Weighted Anderson clusters for a spin-(½, 1, ½, ½) Heisenberg strip with four sites, two squares, one octagon and one pendant spin per cell

Each cell n ∈ ℤ has spins aₙ, bₙ, cₙ and dₙ of lengths ½, 1, ½ and ½ (ħ = 1), and

H = Σₙ [aₙ·bₙ + bₙ·cₙ + aₙ·aₙ₊₁ + cₙ·cₙ₊₁ + bₙ·dₙ + bₙ·bₙ₊₁].

Bound the ground-state energy per cell, e, by sharing each coupling among its copies in a finite cluster, equally and then optimally.

Gaps and percentage ranges come from the printed, rounded bounds, and the ranges are rounded outwards (lower ends down, upper ends up).

If the translates of K add up to H, then e is at least K's lowest level. All bounds are verified and rounded outwards. On the consecutive sites a₁, b₁, c₁, d₁, a₂, b₂, c₂ (written a₁…c₂), equal shares give

K = (1/2) (a₁·b₁ + a₂·b₂ + b₁·c₁ + b₂·c₂) + a₁·a₂ + c₁·c₂ + b₁·d₁ + b₁·b₂.

The sectors of K begin at −4.550 for total spin ½ (19 multiplets), −3.610 for 3/2 (24), −2.254 for 5/2 (16), −0.091 for 7/2 (6) and 3 for 9/2 (1). So e ≥ −4.550.

On c₁…c₃, equal shares give

K = (1/2) (a₂·b₂ + a₃·b₃ + b₂·c₂ + b₃·c₃ + c₁·c₂ + c₂·c₃) + a₂·a₃ + b₂·d₂ + b₂·b₃.

The lowest sectors of K begin at −4.529 for total spin ½ (62 multiplets), −4.261 for 3/2 (83), −3.472 for 5/2 (62) and −2.217 for 7/2 (29). So e ≥ −4.529.

The lowest multiplet has ⟨a₂·b₂⟩ = −0.47 and ⟨a₃·b₃⟩ = −0.52; ⟨b₂·c₂⟩ = −0.44 and ⟨b₃·c₃⟩ = −0.80; ⟨c₁·c₂⟩ = −0.58 and ⟨c₂·c₃⟩ = −0.33. To first order, moving part of a positive coupling to a copy with a higher mean raises the level, though the joint optimum need not follow this for every copy. Optimizing and rounding gives

K = 0.95 a₂·b₂ + 0.05 a₃·b₃ + 1.15 b₂·c₂ − 0.15 b₃·c₃ + a₂·a₃ + 0.55 c₁·c₂ + 0.45 c₂·c₃ + b₂·d₂ + b₂·b₃.

The lowest sectors of K begin at −4.405 for total spin ½, −4.386 for 3/2, −4.040 for 5/2 and −3.240 for 7/2. So e ≥ −4.405. These shares leave d₁ out altogether.

Matrix-product states of bond dimension χ give e ≤ −3.517 (χ = 2), −3.630 (χ = 4), −3.754 (χ = 8), −3.786 (χ = 16), −3.796 (χ = 32) and −3.798 (χ = 48). For 9 of the 17 clusters tried, picked by their results, the table has the lower bound with equal shares, that level's total spin, and the bound with optimized shares. A gap is the distance to −3.798 as a fraction of |e| ≈ 3.798.

cluster | spins | states | equal shares | total spin | gap | optimized | gap | time
a₁…c₂ | 7 | 288 | −4.550 | ½ | 20% | −4.523 | 19% | 0.05 s
a₁…d₂ | 8 | 576 | −4.523 | 0 | 19% | −4.523 | 19% | 0.03 s
a₁…a₃ | 9 | 1152 | −4.350 | ½ | 15% | −4.341 | 14% | 0.1 s
c₁…c₃ | 9 | 1152 | −4.529 | ½ | 19% | −4.405 | 16% | 0.09 s
d₁…d₃ | 9 | 1152 | −4.523 | ½ | 19% | −4.523 | 19% | 0.02 s
b₁…b₃ | 9 | 1728 | −4.296 | 1 | 13% | −4.214 | 11% | 0.1 s
a₁…b₃ | 10 | 3456 | −4.226 | ½ | 11% | −4.113 | 8.3% | 0.3 s
a₁…c₃ | 11 | 6912 | −4.179 | 0 | 10% | −4.012 | 5.6% | 1 s
a₁…d₃ | 12 | 13824 | −4.081 | ½ | 7.5% | −3.988 | 5.0% | 2 s

So −3.988 ≤ e ≤ −3.798. The lower bound comes from the row a₁…d₃, whose shares are listed below. On b₁…b₃ optimizing gains 0.082. With the rest kept equal, reweighting aₙ·bₙ alone recovers 19% of the unrounded gain; bₙ·cₙ alone, 7%; bₙ·dₙ alone, 51%; bₙ·bₙ₊₁ alone, 6% (separate gains need not add up).

On a₁…d₃, the rounded shares below, listed from left to right, prove e ≥ −3.988. At the optimum, some state of the lowest level gives all copies of a term one mean. The means are uncertified.

term | copies' means at equal shares | new shares | common mean at the optimum | trial state
aₙ·bₙ | −0.65, −0.52, −0.65 | 0.06, 0.88, 0.06 | −0.624 | −0.632
bₙ·cₙ | −0.65, −0.52, −0.65 | 0.06, 0.88, 0.06 | −0.624 | −0.632
aₙ·aₙ₊₁ | −0.43, −0.43 | 0.5, 0.5 | −0.406 | −0.353
cₙ·cₙ₊₁ | −0.43, −0.43 | 0.5, 0.5 | −0.406 | −0.353
bₙ·dₙ | −0.76, −0.70, −0.76 | 0.12, 0.76, 0.12 | −0.736 | −0.747
bₙ·bₙ₊₁ | −1.26, −1.26 | 0.5, 0.5 | −1.190 | −1.082

The classical energy is −3, so fluctuations deepen it by 26.6 to 33.0%. Linear spin-wave theory gives −3.7446, above [−3.988, −3.798].

With coupling J on bₙ·bₙ₊₁, the cluster c₁…c₃ has these rounded best shares. The upper bounds use χ ≤ 16.

J | equal-share bound | shares of aₙ·bₙ | bₙ·cₙ | cₙ·cₙ₊₁ | e ≥ | e ≤
0.25 | −3.532 | 0.75, 0.25 | 1, 0 | 0.5, 0.5 | −3.408 | −3.086
0.5 | −3.832 | 0.9, 0.1 | 1.1, −0.1 | 0.5, 0.5 | −3.699 | −3.289
1.5 | −5.306 | 1, 0 | 1.25, −0.25 | 0.5, 0.5 | −5.208 | −4.350
2 | −6.135 | 1, 0 | 1.25, −0.25 | 0.5, 0.5 | −6.049 | −4.951